Blume–Capel model on the lattice of corner-sharing octahedra, with J₁, J₂, J₂′ and D

The infinite lattice of corner-sharing octahedra consists of the integer points (x, y, z) with exactly one odd coordinate, with metric R² = x² + y² + z². Each site has a spin S = 0 or ±1, and H = Σ J SᵢSⱼ + Σ D Sᵢ², counting each pair once, with couplings labelled by symmetry class.

class | R² | example | pairs per site
1 | 2 | (1,0,0) to (0,1,0) | 4
2 | 4 | (0,1,0) to (2,1,0), ends share 2 class-1 neighbours | 2
2′ | 4 | (−1,0,0) to (1,0,0), ends share 4 class-1 neighbours | 1

Bound the ground-state energy per site, E₀, for (J₁, J₂, J₂′, D) = (3, 1, −1, 1), (3, 2, 2, 1), (5, 1, 1, 7) and (4, −2, 1, 2).

With spatial averages Q = ⟨S²⟩ and C = ⟨SᵢSⱼ⟩, the energy per site is E = 4J₁C₁ + 2J₂C₂ + J₂′C₂′ + DQ. An inequality that holds in every state of a small cluster can be averaged over all the cluster's symmetry images. That makes it a linear constraint on these moments in any configuration, periodic or not. Below, a, b, c, … are the values on a cluster's sites, in order, and brackets give the classes of their pairs. Each step adds a constraint that the last optimum violates, and minimizes E again. The steps were picked from a wider search, with the final certificate known.

For (3, 1, −1, 1), E = Q + 12C₁ + 2C₂ − C₂′. Term by term, E ≥ −15 at the moments (Q, C₁, C₂, C₂′) = (0, −1, −1, 1).
On the pair a (−1,0,0), b (1,0,0) [in class 2′], the integer N = a−b has ⟨N⟩ = 0 and ⟨N²⟩ = 2Q − 2C₂′, so N(N−1) ≥ 0 gives L₁ = Q − C₂′ ≥ 0. It was −1 at the last optimum; now linear programming gives E ≥ −14 at (0, −1, −1, 0).
On (1,0,0), (0,1,0) [in class 1], a² + b² + 2ab ≥ 0 in all 3² states, so L₂ = Q + C₁ ≥ 0. It was −1, but (1, −1, −1, 1) still reaches −14.
On the equilateral triangle a (1,0,0), b (0,1,0), c (0,0,1) [all pairs in class 1], ab + ac + bc ≥ −1 in all 3³ states, so L₃ = 1 + 3C₁ ≥ 0. It was −2; now E ≥ −6 at (1/3, −1/3, −1, 1/3).
On (1,0,0), (0,1,0), (2,1,0) [ab, ac in class 1; bc in 2], ab + ac + bc ≥ −1 in all 3³ states, so L₄ = 1 + 2C₁ + C₂ ≥ 0. It was −2/3; now E ≥ −14/3 at (1/3, −1/3, −1/3, 1/3).
The certificate is E + 14/3 = L₁ + (8/3)L₃ + 2L₄, in which no term is negative. From above, a search of periodic cells suggests S = −1 at (0,1,0), (1,2,0), (0,3,0), (0,0,1), (1,2,2), (0,0,3); otherwise S = +1, with periods (2,0,2), (2,0,−2), (0,4,0) (12-site cell). Per cell SᵢSⱼ sums to −16 over 48, −8 over 24 and 12 over 12 pairs, and the moments are (1, −1/3, −1/3, 1), so E₀ = −14/3.
Relative to the ordering energy (a uniformly random configuration’s energy minus this one’s), 2/3 + 14/3 = 16/3, the gap went 194%, 175%, 175%, 25%, 0, and dropping one constraint reopens it to 13% (L₁), 100% (L₃) or 25% (L₄). The simpler choice of S = −1 where 2x + z ≡ 0 mod 4; S = +1 for 2; otherwise S = 0 (6-site cell) has moments (2/3, −1/3, 0, 2/3), so the certificate's nonzero term is L₄ = 1/3, and it lies 2·(1/3) = 2/3 above the lower bound.

For (3, 2, 2, 1), E = Q + 12C₁ + 4C₂ + 2C₂′. With L₁ to L₄, E ≥ −7 at (1/3, −1/3, −1/3, −1).
On the sites of L₁, a² + b² + 2ab ≥ 0 in all 3² states, so L₅ = Q + C₂′ ≥ 0. It was −2/3; now E ≥ −19/3 at (1, −1/3, −1/3, −1).
On (−1,0,0), (1,0,0), (0,1,0) [ac, bc in 1; ab in 2′], ab + ac + bc ≥ −1 in all 3³ states, so L₆ = 1 + 2C₁ + C₂′ ≥ 0. It was −2/3; now E ≥ −17/3 at (1/3, −1/3, −1/3, −1/3).
On the sites of L₆, a² + b² + 2ab + ac + bc ≥ 0 in all 3³ states, so L₇ = Q + C₁ + C₂′ ≥ 0. It was −1/3; now E ≥ −16/3 at (2/3, −1/3, −1/3, −1/3).
On the square a (1,0,0), b (0,1,0), c (2,1,0), d (1,2,0), add these lines, whose means follow the arrows:
  a² + b² + c² + d² → 4Q
  2(ab + ac + bd + cd) → 8C₁
  2(ad + bc) → 4C₂
Over 3⁴ states the least sum is 0, so L₈ = Q + 2C₁ + C₂ ≥ 0. It was −1/3; now E ≥ −5 at (1, −1/3, −1/3, −1/3).
The certificate is E + 5 = 2L₆ + 4L₈ + 3(1 − Q). Take S = −1 where x + y + z ≡ 1 mod 4; otherwise S = +1 (6-site cell). Per cell SᵢSⱼ sums to 0 over 24, −12 over 12 and −6 over 6 pairs, and the moments are (1, 0, −1, −1), so E₀ = −5.
Relative to the ordering energy, 2/3 + 5 = 17/3, the gap went 35%, 24%, 12%, 5.9%, 0, and dropping one constraint reopens it to 12% (L₆) or 5.9% (L₈). The simpler choice of S = 0 everywhere has moments (0, 0, 0, 0), so the certificate's nonzero terms are L₆ = 1 and 1 − Q = 1, and it lies 2·1 + 3·1 = 5 above the lower bound.

For (5, 1, 1, 7), E = 7Q + 20C₁ + 2C₂ + C₂′. With L₁ to L₈, E ≥ −11/3 at (1/3, −1/3, 1/3, 0).
On the tetrahedron a (−1,0,0), b (1,0,0), c (0,1,0), d (0,0,1), add:
  2(c² + d²) + a² + b² → 6Q
  4cd + 3(ac + ad + bc + bd) → 16C₁
  2ab → 2C₂′
Over 3⁴ states the least sum is 0, so L₉ = 3Q + 8C₁ + C₂′ ≥ 0. It was −5/3; now E ≥ −4/3 at (2/3, −1/3, 0, 2/3).
The certificate is E + 4/3 = (1/2)L₁ + (4/3)L₃ + 2L₈ + (3/2)L₉. Take S = −1 where 2x + z ≡ 0 mod 4; S = +1 for 2; otherwise S = 0 (6-site cell). Per cell SᵢSⱼ sums to −8 over 24, 0 over 12 and 4 over 6 pairs, which matches the optimum, so E₀ = −4/3.
Relative to the ordering energy, 14/3 + 4/3 = 6, the gap went 39%, 0, and dropping one constraint reopens it to 3.7% (L₁), 11% (L₃), 11% (L₈) or 39% (L₉). As Q = 2/3 + (1/4)L₁ − (2/3)L₃ + (1/4)L₉, any configuration within ε of E₀ has 2/3 − (1/2)ε ≤ Q ≤ 2/3 + (1/2)ε.

For (4, −2, 1, 2), E = 2Q + 16C₁ − 4C₂ + C₂′. With L₁ to L₉, E ≥ −23/3 at (1, −1/3, 1, −1/3).
On a (0,−1,0), b (−1,0,0), c (1,0,0), d (0,1,0), e (0,0,1), add:
  ab + ac + ae + bd + be + cd + ce + de → 8C₁
  ad + bc → 2C₂′
Over 3⁵ states the least sum is −2, so L₁₀ = 1 + 4C₁ + C₂′ ≥ 0. It was −2/3; now E ≥ −67/9 at (7/9, −1/3, 1, 1/3).
On (0,1,0), (2,1,0) [in class 2], (a−b)(a−b−1) ≥ 0 gives L₁₁ = Q − C₂ ≥ 0. It was −2/9; now E ≥ −7 at (1, −1/3, 1, 1/3).
The certificate is E + 7 = 4L₃ + L₁₀ + 2L₁₁ + 2(1 − C₂). Take S = −1 at (1,0,0), (0,0,1), (1,0,2); otherwise S = +1, with periods (2,0,0), (0,2,0), (0,0,4) (6-site cell). Per cell SᵢSⱼ sums to −8 over 24, 12 over 12 and 2 over 6 pairs, which matches the optimum, so E₀ = −7.
Relative to the ordering energy, 4/3 + 7 = 25/3, the gap went 8.0%, 5.3%, 0, and dropping one constraint reopens it to 24% (L₃), 8.0% (L₁₀) or 5.3% (L₁₁). For general couplings the multipliers are (4J₁ − 4J₂′)/3 on L₃, J₂′ on L₁₀, D on L₁₁ and −2J₂ − D on (1 − C₂). Varying D alone, the proof holds for 0 ≤ D ≤ 4.

The searches whose results were kept took 0.3 s.